Order of two Bloch levels at X in a tetragonal lattice with space group P4/mcc

A particle in the infinite continuum has H = −∇² + V, with

V = −0.2 C₁ − 0.5 C₂ − 0.2 C₃
C₁ = cos x + cos y
C₂ = cos x cos y cos 2z
C₃ = sin 2x sin y cos z − sin x sin 2y cos z

The coordinates are the phases bᵢ·r of the cell's reciprocal basis, so ∇² = ∂x² + ∂y² + 0.25∂z², with energies in units of ħ²b₁²/2m. Reciprocal vectors G = (h, j, l) have integer entries, and |G|² = h² + j² + 0.25l².

At Bloch vector k = (1/2, 0, 0), sector A is even under (x, y, z) → (−x, y, z + π), (x, −y, z + π) and (x, −y, −z + π). Sector B is even under (x, −y, −z + π), and odd under (−x, y, z + π) and (−x, −y, z). Bound their lowest levels, E_A and E_B, and Δ = E_B − E_A.

Bounds are rounded outwards (lower ones down, upper ones up), and each term in a sum's upper bound is rounded up. Percentages, and bounds on Δ for this V, come from the printed numbers.

Term by term V ≥ −(0.2×2 + 0.5×1 + 0.2×2) = −1.3, and subdividing the cell proves V ≥ v = −0.901.

Sector A has symmetrized waves of kinetic energy 0.25, 1.25, 1.25, …, of which nine are needed.

function | kinetic energy t | mean square
f₁ = cos(x/2) | 0.25 | 1/2
f₂ = cos(x/2) cos y | 1.25 | 1/4
f₃ = cos(3x/2) | 2.25 | 1/2
f₄ = cos(x/2) cos y cos 2z | 2.25 | 1/8
f₅ = sin(3x/2) sin y cos z | 3.5 | 1/8
f₆ = cos(3x/2) cos y cos 2z | 4.25 | 1/8
f₇ = sin(x/2) sin 2y cos z | 4.5 | 1/8
f₈ = sin(3x/2) sin 2y cos z | 6.5 | 1/8
f₉ = sin(5x/2) sin y cos z | 7.5 | 1/8

C₁f₁ = (1/2) f₁ + f₂ + (1/2) f₃
C₂f₁ = (1/2) f₄ + (1/2) f₆
C₃f₁ = (1/2) f₅ − (1/2) f₇ − (1/2) f₈ + (1/2) f₉
Vf₁ = −0.1 f₁ − 0.2 f₂ − 0.1 f₃ − 0.25 f₄ − 0.1 f₅ − 0.25 f₆ + 0.1 f₇ + 0.1 f₈ − 0.1 f₉

So f₁ has energy θ = 0.25 − 0.1 = 0.15, and squared couplings (after normalization) w₂ = 0.2²/2 = 0.02, w₃ = 0.1² = 0.01, w₄ = 0.25²/4 = 0.015625, w₅ = 0.1²/4 = 0.0025, w₆ = 0.25²/4 = 0.015625, w₇ = 0.1²/4 = 0.0025, w₈ = 0.1²/4 = 0.0025 and w₉ = 0.1²/4 = 0.0025. W = V − v is nonnegative with mean 0.801 in f₁, so Cauchy–Schwarz gives W ≥ |Wf₁⟩⟨Wf₁|/⟨f₁, Wf₁⟩ (Aronszajn). This rank-one term lifts the lowest level of −∇² + v from −0.651 to at least E, for any E between that and the next level, 0.349, at which Σ w/(t + v − E) ≤ 0.801²/(E + 0.651) − 0.801. At E = 0.063 the left side is 0.02/0.286 + 0.025625/1.286 + 0.0025/2.536 + 0.015625/3.286 + 0.0025/3.536 + 0.0025/5.536 + 0.0025/6.536 ≤ 0.0700 + 0.0200 + 0.0010 + 0.0048 + 0.0008 + 0.0005 + 0.0004 = 0.0975 and the right is at least 0.0976, so E_A ≥ 0.063. V averages −0.1 in f₂, so f₁ + u f₂ has energy (0.15 − 0.2 u + 0.575 u²)/(1 + 0.5 u²), and u = 0.2 gives E_A ≤ 0.131.

Sector B starts at t = 0.25, 1.25, 1.25, …, of which nine are needed.

function | t | mean square
g₁ = sin(x/2) | 0.25 | 1/2
g₂ = sin(x/2) cos y | 1.25 | 1/4
g₃ = sin(3x/2) | 2.25 | 1/2
g₄ = sin(x/2) cos y cos 2z | 2.25 | 1/8
g₅ = cos(3x/2) sin y cos z | 3.5 | 1/8
g₆ = sin(3x/2) cos y cos 2z | 4.25 | 1/8
g₇ = cos(x/2) sin 2y cos z | 4.5 | 1/8
g₈ = cos(3x/2) sin 2y cos z | 6.5 | 1/8
g₉ = cos(5x/2) sin y cos z | 7.5 | 1/8

C₁g₁ = −(1/2) g₁ + g₂ + (1/2) g₃
C₂g₁ = −(1/2) g₄ + (1/2) g₆
C₃g₁ = (1/2) g₅ − (1/2) g₇ + (1/2) g₈ − (1/2) g₉
Vg₁ = 0.1 g₁ − 0.2 g₂ − 0.1 g₃ + 0.25 g₄ − 0.1 g₅ − 0.25 g₆ + 0.1 g₇ − 0.1 g₈ + 0.1 g₉

Here θ = 0.25 + 0.1 = 0.35, and w₂ = 0.2²/2 = 0.02, w₃ = 0.1² = 0.01, w₄ = 0.25²/4 = 0.015625, w₅ = 0.1²/4 = 0.0025, w₆ = 0.25²/4 = 0.015625, w₇ = 0.1²/4 = 0.0025, w₈ = 0.1²/4 = 0.0025 and w₉ = 0.1²/4 = 0.0025. Now W has mean 1.001, and E = 0.2 lies between −0.651 and 0.349. The sum is 0.02/0.149 + 0.025625/1.149 + 0.0025/2.399 + 0.015625/3.149 + 0.0025/3.399 + 0.0025/5.399 + 0.0025/6.399 ≤ 0.135 + 0.023 + 0.002 + 0.005 + 0.001 + 0.001 + 0.001 = 0.168, against 1.001²/0.851 − 1.001 ≥ 0.176, so E_B ≥ 0.2. V averages 0.1 in g₂, so g₁ + u g₂ has energy (0.35 − 0.2 u + 0.675 u²)/(1 + 0.5 u²), and u = 0.2 gives E_B ≤ 0.34.

So far 0.069 ≤ Δ ≤ 0.277, which already puts A lower. Now let P project on a sector's n functions of least kinetic energy, listed above or not. Ritz's upper bound ignores the rest. Schur's lower bound keeps the couplings to them, but lowers V to −0.901 among them. Aronszajn's lowers W = V + 0.901 ≥ 0 to WP(PWP)⁻¹PW, and also bounds the second level, which Temple's inequality needs.

sector | n | Ritz (upper) | Schur | Aronszajn | Temple | (upper − best lower)/splitting | time
A | 1 | 0.150 | 0.054 | 0.063 | −0.209 | 43% | 3 ms
A | 3 | 0.131 | 0.101 | 0.103 | 0.020 | 14% | 4 ms
A | 8 | 0.1165 | 0.1087 | 0.1089 | 0.0859 | 3.8% | 5 ms
A | 20 | 0.11109 | 0.11026 | 0.11027 | 0.10545 | 0.41% | 6 ms
A | 47 | 0.1103839 | 0.1103754 | 0.1103754 | 0.1102765 | 0.0042% | 11 ms
A | 106 | 0.11037610 | 0.11037606 | 0.11037606 | 0.11037536 | 2.0×10⁻⁵% | 33 ms
B | 1 | 0.35 | 0.19 | 0.20 | no bound | 75% | 5 ms
B | 3 | 0.331 | 0.297 | 0.298 | 0.134 | 16% | 6 ms
B | 8 | 0.3177 | 0.3099 | 0.3100 | 0.2894 | 3.8% | 4 ms
B | 20 | 0.31247 | 0.31155 | 0.31155 | 0.30663 | 0.46% | 7 ms
B | 47 | 0.3116861 | 0.3116815 | 0.3116815 | 0.3116264 | 0.0023% | 14 ms
B | 106 | 0.31168186 | 0.31168182 | 0.31168182 | 0.31168109 | 2.0×10⁻⁵% | 36 ms

Hence 0.20130572 ≤ Δ ≤ 0.20130580, and A is lower. Among all the levels at this k (uncertified), E_A is band 1 and E_B is band 2.

First-order perturbation theory gives Δ = 0.2. Second order gives 0.15 − 0.02/1 − 0.025625/2 − 0.0025/3.25 − 0.015625/4 − 0.0025/4.25 − 0.0025/6.25 − 0.0025/7.25 ≈ 0.11118 for A, which is provably too high, by about 0.40% of |Δ|. For B it gives 0.35 − 0.02/1 − 0.025625/2 − 0.0025/3.25 − 0.015625/4 − 0.0025/4.25 − 0.0025/6.25 − 0.0025/7.25 ≈ 0.31118, which is provably too low, by about 0.25% of |Δ|.

With λV in place of V, second order predicts Δ ≈ 0.2 λ.

λ | predicted | certified Δ
−1 | −0.200 | [−0.201, −0.200]
0.25 | 0.0500 | [0.0500, 0.0501]
0.5 | 0.100 | [0.100, 0.101]
1 | 0.200 | [0.201, 0.202]
2 | 0.400 | [0.414, 0.415]
4 | 0.800 | [0.938, 0.939]